Bounds on the spin states of a linear bridge between formally t₂g¹ and t₂g⁵ ions

The cluster has eight orbitals and 10 electrons, with model parameters in eV:
- ion A: orbitals xz, yz and xy at ε = 0.8, with xz and yz raised by 1; U = 4, J = 0.6
- ligand L: orbitals x and y at ε = 0; no interaction
- ion B: orbitals xz, yz and xy at ε = −11.5, with xy raised by 1; U = 4, J = 0.6
Each atom has Σ εᵢnᵢ + U Σ nᵢ↑nᵢ↓, plus Kanamori's (U − 5J/2)nᵢnⱼ − 2J Sᵢ·Sⱼ + J(c†ᵢ↑c†ᵢ↓cⱼ↓cⱼ↑ + h.c.) for each pair of its orbitals. The hopping −t Σσ (c†ᵢσ cⱼσ + h.c.) has t = 0.7 for A(xz)–L(x), A(yz)–L(y), B(xz)–L(x) and B(yz)–L(y).

E(S) is this finite model's lowest energy with total spin S, measured from −27.7 eV, the rounded minimum without hopping. Which spin is lowest, and how much of the Hilbert space does a proof need?

Bounds are rounded outwards (lower ones down, upper ones up, after a tiny safety margin that can shift even round values). Differences and percentages come from the printed numbers, and those marked ≤ are rounded up.

Write n(s) for an atom with n electrons and spin s. The atomic multiplets used below are
- A: 1(1/2) at 0.8; 2(1) at 4.8; 2(0) at 6; 3(3/2) at 11; 3(1/2) at 12.8 and 14
- L: 0 for any filling
- B: 4(1) at −28.8; 4(0) at −27.6; 5(1/2) at −28.5

Sort the states of spin S into classes by the multiplet on each atom. If a state's parts have lengths xₖ, then ⟨H⟩ ≥ Σ fₖxₖ² − 2Σ τₖₗxₖxₗ, where fₖ is class k's atomic energy and τₖₗ, for l < k, is the norm of the hopping between two classes. So this comparison matrix's lowest eigenvalue bounds E(S) from below. H also conserves the parity of the electron count in each of {A(xz), L(x), B(xz)}, {A(yz), L(y), B(yz)}, A(xy) and B(xy), so each parity sector can have its own matrix, and E(S) is at least the least of their bounds. Numerically a lowest state lies in (even, even, odd, odd) for S = 0 and 1. There the matrix has 43 classes for S = 0 and 53 classes for S = 1, of which the table lists the main ones.

class | A L B | f | τ to earlier rows, S = 0 | τ to earlier rows, S = 1 | x² at the bound, S = 0 | true weight
1 | 1(1/2) 4(0) 5(1/2) | 0 | – | – | 0.898 | 0.900
2 | 2(1) 4(0) 4(1) | 3.7 | – | – | 0.003 | 0.002
3 | 2(1) 3(1/2) 5(1/2) | 4 | 1.21 to 1, 0.700 to 2 | 1.21 to 1, 0.700 to 2 | 0.080 | 0.080
4 | 2(0) 4(0) 4(1) | 4.9 | no such state | – | – | –
5 | 2(1) 4(0) 4(0) | 4.9 | no such state | 0.700 to 3 | – | –
6 | 2(0) 3(1/2) 5(1/2) | 5.2 | 0.700 to 1 | 0.700 to 1, 0.700 to 4 | 0.016 | 0.016
7 | 2(0) 4(0) 4(0) | 6.1 | 0.700 to 6 | no such state | 0.0002 | 0.0002
8 | 3(3/2) 3(1/2) 4(1) | 9.9 | 0.808 to 2 | 0.808 to 2 | 0.00005 | 0.00005
9 | 3(3/2) 2(0) 5(1/2) | 10.2 | no such state | 0.700 to 3, 0.857 to 8 | – | –
10 | 3(3/2) 2(1) 5(1/2) | 10.2 | 1.14 to 3, 0.990 to 8 | 1.14 to 3, 0.990 to 8 | 0.001 | 0.001
11 | 3(1/2) 3(1/2) 4(1) | 11.7 | 0.756 to 2 | 0.756 to 2, 1.11 to 4 | 0.00004 | 0.00003
12 | 3(1/2) 2(0) 5(1/2) | 12 | 0.857 to 3, 0.700 to 6, 0.857 to 11 | 0.857 to 3, 0.700 to 6, 0.857 to 11 | 0.0008 | 0.0006
13 | 3(1/2) 2(1) 5(1/2) | 12 | 0.350 to 3, 1.05 to 6, 0.495 to 11 | 0.700 to 3, 1.05 to 6, 0.990 to 11 | 0.0004 | 0.0002
14 | 3(1/2) 2(0) 5(1/2) | 13.2 | 0.606 to 3, 0.350 to 6 | 0.606 to 3, 0.350 to 6 | 0.0003 | 0.0003
the rest | … | … | … | … | 0.00004 | 0.00003

With their entries unrounded, the whole matrices' lowest eigenvalues are at least −0.45577 and −0.47396. Next, keep all states below a cut in f. Alone they give an upper bound. Keeping their coupling to the rest, whose own block is replaced by floors from its comparison matrix, gives a lower bound. For S = 0 the cuts keep 1, 10, 54, 136 and 415 of 1176 states. The last row is a verified diagonalization, and the others took 24 s in all.

method | E(0) | E(1)
classes by charge alone | ≥ −0.67529 | ≥ −0.63710
classes by multiplet | ≥ −0.45998 | ≥ −0.48242
classes by multiplet and parity | ≥ −0.45577 | ≥ −0.47396
cut at 1 eV | [−0.456, 0.001] | [−0.474, 0.001]
cut at 3 eV | [−0.456, 0.001] | [−0.474, 0.001]
cut at 6 eV | [−0.45559, −0.42817] | [−0.47384, −0.42885]
cut at 10 eV | [−0.45559, −0.42937] | [−0.45768, −0.42893]
cut at 16 eV | [−0.45278, −0.45249] | [−0.45238, −0.45199]
all states | [−0.452777, −0.452776] | [−0.452282, −0.452281]

For S = 0 the multiplet bound in the sector shown misses the last row's upper end by 0.002994 eV, or 0.66% of |E(0)|, which measures the gain from hopping. Making the true state's couplings between classes all negative changes nothing, so the slack comes from its parts not attaining the norms and floors. The ground state is a singlet, as the same diagonalization puts the spins not shown at or above 2.953 eV, and the triplet is 0.494 to 0.496 meV higher. Given its upper bound, the rows down to the cut at 16 eV already exclude the other spin shown. Comparing the bounds by multiplet and parity with each other would wrongly favour S = 1.

With every hopping scaled, the bound by multiplet and parity and a Lanczos vector give these brackets.

factor | E(0) | E(1) | width/|E(0)|
0.25 | [−0.02884, −0.02882] | [−0.02892, −0.02882] | ≤0.07%
0.5 | [−0.11507, −0.11486] | [−0.1163, −0.1148] | 0.18%
1.5 | [−1.009, −0.994] | [−1.093, −0.992] | 1.5%
2 | [−1.753, −1.713] | [−2.265, −1.709] | 2.3%